Choosing moments to bound the energy of a C₁₂H₁₂ non-Kekulé diradical with one square in the Pariser–Parr–Pople model

The molecule is C₁₂H₁₂, with the SMILES [CH2]C(=C)C=C([CH2])C(=C)C1=CC=C1. Its 12 carbons, numbered in that order, have one π orbital each, and the 12 bonds are 1–2–3, 4–5–6, 7–8, 9–10–11–12, 2–4, 5–7, 7–9 and 9–12. The Hamiltonian is H = −t Σ hᵢⱼ + U Σ nᵢ↑nᵢ↓ + Σ Vᵢⱼ(nᵢ − 1)(nⱼ − 1), where hᵢⱼ = Σσ (c†ᵢσ cⱼσ + h.c.) hops along a bond. Here t = 2.4 eV and U = 8 eV. The geometry is idealized as flat, with bonds of 1.4 Å, regular rings, radial bonds from the rings and 120° angles in the chains; 1–2–4–5, 2–4–5–7, 4–5–7–9 and 5–7–9–10 are trans. The last sum has each pair of atoms once. At r Å apart, Vᵢⱼ is the screened form U/(2√(1 + 0.6117r²)) rounded to 0.01 eV, which at the shortest distances gives 2.70 eV at 1.40 Å, 2.17 eV at 1.98 Å and 1.87 eV at 2.42 Å.

E₀ is the lowest energy of this finite lattice model with 12 π electrons. Which of 11 families of constraints raise a lower bound on it most cheaply?

Bounds are rounded outwards (lower ones down, upper ones up). Unless stated otherwise, gaps and percentages come from the printed numbers.

The Hückel levels are ±5.543, ±4.643, ±3.606, ±1.958 and 0 (four times) eV, so 12 free electrons leave an open shell, with four in the four orbitals at 0 eV, at a total of −31.50 eV. With the interaction, the best determinant found, with Sᶻ = 1, gives E₀ ≤ −19.068 eV, and a Lanczos vector of spin 1 over 853,776 determinants gives E₀ ≤ −20.468 eV. Their difference, 1.400 eV, serves as the correlation energy.

A ground state makes the matrix ⟨A†B⟩ positive semidefinite for A, B in any list of operators, and has ⟨A†(Σnᵢ − 12)⟩ = 0, so the least ⟨H⟩ under these conditions is a lower bound. The first list has 1, cᵢσ, nᵢ, nᵢ↑nᵢ↓, cᵢ↑cᵢ↓, the spins Sᵢ and their adjoints. Averaging over spin rotations and particle–hole conjugation leaves 311 unknown moments, and the bound is −31.501 eV, which up to rounding is no better than dropping the interaction. No state has the optimal moments found. They make atom 2 empty, single and double with probabilities p₀ = 0.000, p₁ = 1.000 and p₂ = 0.000, for which Cauchy–Schwarz limits √(⟨h₁₂⟩² + ⟨h₂₃⟩² + ⟨h₂₄⟩²) to √(8p₁)(√p₀ + √p₂) = 0.00, yet they have √(1.226² + 1.226² + 0.956²) = 1.98.

At atom 2 the equations of motion are
  [c₂↑, H] = −2.4c₁↑ − 2.4c₃↑ − 2.4c₄↑ + 8n₂↓c₂↑ + φc₂↑,
  [n₂↓c₂↑, H] = 8n₂↓c₂↑ + φn₂↓c₂↑ − 2.4(n₂↓c₁↑ − S⁻₂c₁↓ + c†₁↓c₂↑c₂↓) − 2.4(n₂↓c₃↑ − S⁻₂c₃↓ + c†₃↓c₂↑c₂↓) − 2.4(n₂↓c₄↑ − S⁻₂c₄↓ + c†₄↓c₂↑c₂↓),
where φ = 2.7(n₁ − 1) + 2.7(n₃ − 1) + 2.7(n₄ − 1) + 1.87(n₅ − 1) + … is the potential of the other atoms.
They suggest some of these 11 candidates, each taken together with adjoints, spin-rotated images and i ↔ j:
- Hubbard operators: nᵢ↓cᵢ↑ on the 12 atoms
- bond hops: c†ᵢσ cⱼσ′ on the 12 bonds
- bond pairs: cᵢσ cⱼσ′ on the 12 bonds
- spin-dressed electrons: Sᶻᵢcⱼ↑ + S⁻ᵢcⱼ↓ on the 12 bonds
- charge-dressed electrons: nᵢcⱼ↑ on the 12 bonds
- electron triples: cᵢ↑cᵢ↓cⱼ↑ on the 12 bonds
- spin-dressed Hubbard operators: Sᶻᵢ(nⱼ↓ − ½)cⱼ↑ + S⁻ᵢ(nⱼ↑ − ½)cⱼ↓ on the 12 bonds
- distant spin dressings: Sᶻᵢcₖ↑ + S⁻ᵢcₖ↓ on the 14 pairs i, k two bonds apart
- distant hops: c†ᵢσ cₖσ′ on the 14 pairs i, k two bonds apart
- two-site density matrices: ρ ⪰ 0 on the 12 bonds
- three-site density matrices: ρ ⪰ 0 on the 16 connected triples

Each round tries every candidate left. The table gives the share of the remaining gap that it closes, and in brackets the moments that it adds. Of those that close at least 2% and a third of the round's largest share, the best per added moment is kept. A row ends when its family is kept. We stop after six rounds. Figures for sets whose bounds aren't printed use unrounded values.

candidate | round 1 | round 2 | round 3 | round 4 | round 5 | round 6
Hubbard operators | 72% (97) | 62% (85)
bond hops | 69% (366) | 59% (366) | 28% (366) | 47% (350)
bond pairs | 39% (132) | 17% (132) | 0% (132) | 0% (116) | 12% (96) | 3% (96)
spin-dressed electrons | 0% (248) | 39% (236) | 50% (356)
charge-dressed electrons | 49% (248) | 30% (236) | 28% (356) | 29% (556) | 15% (540) | 17% (476)
electron triples | 0% (160) | 5% (148) | 0% (148) | 0% (148) | 3% (132) | 1% (100)
spin-dressed Hubbard operators | 0% (280) | 11% (268) | 18% (356) | 23% (540) | 10% (540) | 13% (476)
distant spin dressings | 0% (304) | 11% (304) | 39% (436) | 23% (708) | 34% (676) | 25% (676)
distant hops | 0% (624) | 8% (624) | 4% (596) | 14% (553) | 34% (505) | 13% (505)
two-site density matrices | 29% (12)
three-site density matrices | 57% (584) | 39% (572) | 37% (544) | 38% (464) | 39% (400)

round | added | moments | largest block | seconds for the kept set | E₀ ≥ | gap/correlation energy
1 | two-site density matrices | 323 | 13 | 0.09 | −28.351 | 563%
2 | Hubbard operators | 408 | 24 | 0.1 | −23.472 | 215%
3 | spin-dressed electrons | 764 | 48 | 0.3 | −21.958 | 106%
4 | bond hops | 1114 | 48 | 0.7 | −21.254 | 56%
5 | three-site density matrices | 1514 | 48 | 1.6 | −20.945 | 34%
6 | distant spin dressings | 2190 | 76 | 3.8 | −20.828 | 26%

The spin-dressed electrons work together with the two-site density matrices: they raise the bound by under 0.001 eV in round 1, but by 3.035 eV in round 2. Once the Hubbard operators are in, the gain from bond hops falls from 4.646 eV to 0.837 eV. Leaving one family out of the final set multiplies its gap by 1.00 (two-site density matrices), 1.68 (Hubbard operators), 2.3 (spin-dressed electrons), 2.2 (bond hops), 1.45 (three-site density matrices) and 1.33 (distant spin dressings).

Here are some uncertified moments of the optima found, beside the trial state's. Some spin correlations are left out.

moment | round 1 | round 2 | round 6 | trial state
⟨n₁↑n₁↓⟩ | 0.049 | 0.064 | 0.086 | 0.087
⟨n₂↑n₂↓⟩ | 0.056 | 0.173 | 0.177 | 0.179
⟨n₃↑n₃↓⟩ | 0.049 | 0.066 | 0.087 | 0.088
⟨n₄↑n₄↓⟩ | 0.051 | 0.111 | 0.131 | 0.132
⟨n₅↑n₅↓⟩ | 0.053 | 0.170 | 0.173 | 0.175
⟨h₁₂⟩ | 1.186 | 1.147 | 1.094 | 1.107
⟨h₂₃⟩ | 1.177 | 1.159 | 1.100 | 1.113
⟨h₂₄⟩ | 1.044 | 0.945 | 0.948 | 0.909
⟨h₄₅⟩ | 1.207 | 1.104 | 1.060 | 1.024
⟨h₅₆⟩ | 1.188 | 1.276 | 1.254 | 1.306
⟨S₁·S₂⟩ | – | – | −0.247 | −0.252
⟨S₂·S₃⟩ | – | – | −0.248 | −0.253
⟨S₂·S₄⟩ | – | – | −0.180 | −0.164
⟨S₄·S₅⟩ | – | – | −0.221 | −0.204

The mean occupations per one-electron orbital, each rounded on its own, are:

level | round 1 | round 2 | round 6 | trial state
−5.543 | 1.992 | 1.978 | 1.944 | 1.944
−4.643 | 1.993 | 1.968 | 1.932 | 1.930
−3.606 | 1.991 | 1.945 | 1.912 | 1.902
−1.958 | 1.981 | 1.845 | 1.843 | 1.821
0.000 | 1.000 | 1.000 | 1.000 | 1.000
1.958 | 0.019 | 0.155 | 0.157 | 0.179
3.606 | 0.009 | 0.055 | 0.088 | 0.098
4.643 | 0.007 | 0.032 | 0.068 | 0.070
5.543 | 0.009 | 0.022 | 0.055 | 0.056

With the multipliers checked in interval arithmetic, the families kept give −20.828 ≤ E₀ ≤ −20.468 eV. For the plain Hubbard model on the same graph, in units of t, here is the bracket with the first list and Hubbard operators, and the share of it that one more family closes.

model | Hubbard, U = 1t | Hubbard, U = 2t | Hubbard, U = 4t
E₀ ≤ | −10.824 | −8.962 | −6.343
E₀ ≥ | −11.301 | −9.804 | −7.581
bond hops | 1% | 4% | 7%
bond pairs | 0% | 0% | 0%
spin-dressed electrons | 69% | 67% | 62%
charge-dressed electrons | 8% | 11% | 15%
electron triples | 0% | 0% | 0%
spin-dressed Hubbard operators | 9% | 14% | 24%
distant spin dressings | 66% | 58% | 46%
distant hops | 0% | 0% | 0%
two-site density matrices | 0% | 0% | 0%
three-site density matrices | 40% | 38% | 38%